Bottom of the lowest band, from local energies, in a rectangular lattice with plane group p2mm

A particle in the infinite continuum has H = −∇² + V, where

V = 1.5 C₁ − C₂
C₁ = cos x
C₂ = cos 2x cos y

The coordinates are the phases bᵢ·r of the cell's reciprocal basis, so ∇² = ∂x² + 1.5∂y², with energies in units of ħ²b₁²/2m. Reciprocal vectors G = (h, j) have integer entries, and |G|² = h² + 1.5j². Bound the least energy E₀, which is measured from V's mean.

Bounds are rounded outwards (lower ones down, upper ones up). Percentages come from the printed numbers.

Term by term, V ≥ v = −(1.5×1 + 1×1) = −2.5. To improve on E₀ ≥ −2.5, write H = (∇ + ∇S)†·(∇ + ∇S) + ε, with S real and periodic. Here ε = V + ∇²S − |∇S|² is the local energy of exp(−S). The first term is nonnegative and annihilates exp(−S), so min ε ≤ E₀ ≤ max ε (Barta).

Build S from C₁ and C₂. Each symmetrized wave C below has −∇²C = tC, so its coefficient in ∇Cᵢ·∇Cⱼ is that in CᵢCⱼ times (tᵢ + tⱼ − t)/2.

wave | t | size at most
C₁ | 1 | 1
C₂ | 5.5 | 1
C₃ = cos x cos y | 2.5 | 1
C₄ = cos 2x | 4 | 1
C₅ = cos 2y | 6 | 1
C₆ = cos 3x cos y | 10.5 | 1
C₇ = cos 4x | 16 | 1
C₈ = cos 4x cos 2y | 22 | 1

C₁² = 1/2 + (1/2) C₄, so |∇C₁|² = 1/2 − (1/2) C₄
C₁C₂ = (1/2) C₃ + (1/2) C₆, so ∇C₁·∇C₂ = C₃ − C₆
C₂² = 1/4 + (1/4) C₅ + (1/4) C₇ + (1/4) C₈, so |∇C₂|² = 11/8 + (5/8) C₅ − (5/8) C₇ − (11/8) C₈

For S = s₁C₁ + s₂C₂, ε has mean −0.5 s₁² − 1.375 s₂², and its terms include C₁ times 1.5 − s₁ and C₂ times −1 − 5.5 s₂.

The coefficients 1.5 and −2/11 would make ∇²S cancel V. Tuned for a term-by-term estimate, S = 0.14 C₁ − 0.18 C₂ gives
ε = −0.05435 + 1.36 C₁ − 0.01 C₂ + 0.0504 C₃ + 0.0098 C₄ − 0.02025 C₅ − 0.0504 C₆ + 0.02025 C₇ + 0.04455 C₈.
The waves add up to at most 1.5657 in size, so E₀ ≥ −1.621.

Tuned for the true minimum, S = 0.85 C₁ − 0.11 C₂ gives
ε = −0.3778875 + 0.65 C₁ − 0.395 C₂ + 0.187 C₃ + 0.36125 C₄ − 0.0075625 C₅ − 0.187 C₆ + 0.0075625 C₇ + 0.0166375 C₈.
At (π/2, π), ε ≈ −1.118, and subdivision proves −1.151 ≤ ε ≤ 1.05 everywhere.

Since min ε is concave in S, it can be maximized numerically, and then proved by subdivision. The listed waves join S in order of their terms' sizes in the last ε above. The shortfall is measured from the upper end of −0.770579 ≤ E₀ ≤ −0.770578, which Ritz's method and a Schur complement give in 482 fully symmetric functions (the ground state is positive, so it has that symmetry).

waves in S | rounded coefficients of C₁, C₂ | E₀ ≥ | relative shortfall | time
C₁ and C₂ | 0.85, −0.11 | −1.148 | 49% | 9 ms
+ C₃, C₄ | 0.96, −0.096 | −0.867 | 13% | 32 ms
+ C₅, C₆, C₇, C₈ | 1.0, −0.10 | −0.810 | 5.1% | 69 ms
+ 8 more from the previous row's ε | 1.1, −0.13 | −0.7758 | 0.68% | 0.2 s
+ 16 more from the previous row's ε | 1.2, −0.13 | −0.77110 | 0.068% | 1.3 s

Add one wave to C₁ and C₂ and optimize again. C₃ with a rounded coefficient of 0.18 gives E₀ ≥ −0.928 (removing 58% of the shortfall), C₄ with 0.10 gives −1.078 (19%), C₅ with −0.022 gives −1.037 (29%), C₆ with −0.034 gives −1.031 (31%), C₇ with 0.0063 gives −1.080 (18%) and C₈ with 0.0054 gives −1.078 (19%).

Second-order perturbation theory gives −1.5²×(1/2)/1 − 1²×(1/4)/5.5 ≈ −1.170, which is provably too low, by about 52% of |E₀|.